Building the Kantorovich potential of five electrons on 11 sites of a face-centred cubic lattice

A finite lattice model has five electrons, at most one per site. With coordinates in units of 1/√2, the sites are A (0,2,0), B (1,0,1), C (0,1,1), D (0,0,2), E (2,0,2), F (1,1,2), G (1,0,3), H (2,1,3), J (0,0,4), K (1,1,4), L (3,1,4). The screened pair energy 200 exp(−r/2)/r is rounded to w = 121, 70, 49, 37, 29, 24, 20, 15, 13, 9 at squared distances r² = 1, 2, 3, 4, 5, 6, 7, 9, 10, 13. The mean occupations are ρ = A 0.7, B 0.5, C 0.6, D 0.6, E 0.3, F 0.6, G 0.3, H 0.2, J 0.2, K 0.4, L 0.6. A plan is a mixture of configurations (lists of occupied sites) with these means, and V is the least mean repulsion of any plan. No quantum state with these occupations has less.

The pair energies are
   B   C   D   E   F   G   H   J   K   L
A 49 121  37  24  49  20  20  13  15   9
B    121 121 121 121  70  49  29  29  20
C        121  49 121  49  37  29  29  15
D             70 121 121  49  70  49  20
E                121 121 121  37  49  49
F                    121 121  49  70  37
G                        121 121 121  49
H                             49 121 121
J                                121  29
K                                     70

Given any potential u on the sites, call a configuration's repulsion minus its sum of u its net energy. If c is the lowest of the 462 net energies, averaging gives V ≥ c + Σ u_i ρ_i. Start from the Fermi–Amaldi potential, 4/5 of Σ_{j≠i} w_ij ρ_j, rounded: u = A 144, B 279, C 283, D 275, E 271, F 317, G 309, H 293, J 188, K 204, L 118. The lowest is ABDHJ, with c = 486 − 144 − 279 − 275 − 293 − 188 = −693, so V ≥ −693 + 1187.9 = 494.9.

If every lowest configuration has at most k electrons in a set S, but ρ(S) > k, raising u on S by δ gains δ(ρ(S) − k), until a fuller configuration ties. Each step scans many sets for an S with a large gain. It lists the configurations that are lowest, then one that ties with them soonest and its present net energy.
1. S = ACDFGK has ρ = 3.2 but gets 2 from ABDHJ. ABDHK has 3 there, at 539 − 144 − 279 − 275 − 293 − 204 = −656, so δ = 37. Now u = (181, 279, 320, 312, 271, 354, 346, 293, 188, 241, 118), c = −767, V ≥ 539.3.
2. S = BCDFL has ρ = 2.9 but gets 2 from ABDHJ, ABDHK. CDEKL has 3 there, at 521 − 320 − 312 − 271 − 241 − 118 = −741, so δ = 26. Now u = (181, 305, 346, 338, 271, 380, 346, 293, 188, 241, 144), c = −819, V ≥ 562.7.
3. S = BCDF has ρ = 2.3 but gets 2 from ABDHJ, ABDHK, CDEKL. BCDHK has 3 there, at 726 − 305 − 346 − 338 − 293 − 241 = −797, so δ = 22. Now u = (181, 327, 368, 360, 271, 402, 346, 293, 188, 241, 144), c = −863, V ≥ 569.3.
4. S = AEF has ρ = 1.6 but gets at most 1 from ABDHJ, ABDHK, BCDHK, BCFGL, CDEKL. ACDEK has 2 there, at 564 − 181 − 368 − 360 − 271 − 241 = −857, so δ = 6. Now u = (187, 327, 368, 360, 277, 408, 346, 293, 188, 241, 144), c = −869, V ≥ 572.9.
5. S = ABCDEFHL has ρ = 4.1 but gets 4 from ABDHJ, ABDHK, ACDEK, BCFGL, CDEKL. ABDFL has 5 there, at 584 − 187 − 327 − 360 − 408 − 144 = −842, so δ = 27. Now u = (214, 354, 395, 387, 304, 435, 346, 320, 188, 241, 171), c = −977, V ≥ 575.6.
6. S = ACEFHJL has ρ = 3.2 but gets at most 3 from ABDFL, ABDHJ, ABDHK, ACDEK, BCFGL, CDEKL. ADEFL has 4 there, at 537 − 214 − 387 − 304 − 435 − 171 = −974, so δ = 3. Now u = (217, 354, 398, 387, 307, 438, 346, 323, 191, 241, 174), c = −986, V ≥ 576.2.
7. S = AGHKL has ρ = 2.2 but gets 2 from ABDFL, ABDHJ, ACDEK, ADEFL, BCFGL, CDEKL. ABFGL has 3 there, at 545 − 217 − 354 − 438 − 346 − 174 = −984, so δ = 2. Now u = (219, 354, 398, 387, 307, 438, 348, 325, 191, 243, 176), c = −990, V ≥ 576.6.
8. S = ABCEFHJKL has ρ = 4.1 but gets 4 from ABDFL, ABDHJ, ABFGL, ACDEK, ADEFL, BCFGL, CDEKL. BCFJL has 5 there, at 571 − 354 − 398 − 438 − 191 − 176 = −986, so δ = 4. Now u = (223, 358, 402, 387, 311, 442, 348, 329, 195, 247, 180), c = −1006, V ≥ 577.
9. S = FHK has ρ = 1.2 but gets 1 from ABDFL, ABDHJ, ABFGL, ACDEK, ADEFL, BCFGL, BCFJL, CDEKL. ABDHK has 2 there, at 539 − 223 − 358 − 387 − 329 − 247 = −1005, so δ = 1. Now u = (223, 358, 402, 387, 311, 443, 348, 330, 195, 248, 180), c = −1007, V ≥ 577.2.
10. S = ACFH has ρ = 2.1 but gets at most 2 from ABDFL, ABDHJ, ABDHK, ABFGL, ACDEK, ADEFK, ADEFL, BCFGL, BCFJL, CDEKL, CDFKL. ACFGL has 3 there, at 591 − 223 − 402 − 443 − 348 − 180 = −1005, so δ = 2. Now u = (225, 358, 404, 387, 311, 445, 348, 332, 195, 248, 180), c = −1011, V ≥ 577.4.

The lowest configurations can now be mixed into ρ, and such a plan attains the bound:
probability | configuration | repulsion | sum of u
0.2 | ACDEK | 121 + 37 + 24 + 15 + 121 + 49 + 29 + 70 + 49 + 49 = 564 | 1575
0.1 | ABDHJ | 49 + 37 + 20 + 13 + 121 + 49 + 29 + 49 + 70 + 49 = 486 | 1497
0.1 | ABDHK | 49 + 37 + 20 + 15 + 121 + 49 + 29 + 49 + 49 + 121 = 539 | 1550
0.1 | ABFGL | 49 + 49 + 20 + 9 + 121 + 70 + 20 + 121 + 37 + 49 = 545 | 1556
0.1 | ACFGL | 121 + 49 + 20 + 9 + 121 + 49 + 15 + 121 + 37 + 49 = 591 | 1602
0.1 | ADEFL | 37 + 24 + 49 + 9 + 70 + 121 + 20 + 121 + 49 + 37 = 537 | 1548
0.1 | BCFGL | 121 + 121 + 70 + 20 + 121 + 49 + 15 + 121 + 37 + 49 = 724 | 1735
0.1 | BCFJL | 121 + 121 + 29 + 20 + 121 + 29 + 15 + 49 + 37 + 29 = 571 | 1582
0.1 | CDFKL | 121 + 121 + 29 + 15 + 121 + 49 + 20 + 70 + 37 + 70 = 653 | 1664
Hence V = 0.2·564 + 0.1·486 + 0.1·539 + 0.1·545 + 0.1·591 + 0.1·537 + 0.1·724 + 0.1·571 + 0.1·653 = 577.4, which is 165.03 below the mean field, Σ_{i<j} w_ij ρ_i ρ_j = 742.43. Relative to that 165.03, the gap was 50% initially, 8.9% after step 2, 1.1% after step 5, 0.24% after step 8 and 0.12% after step 9.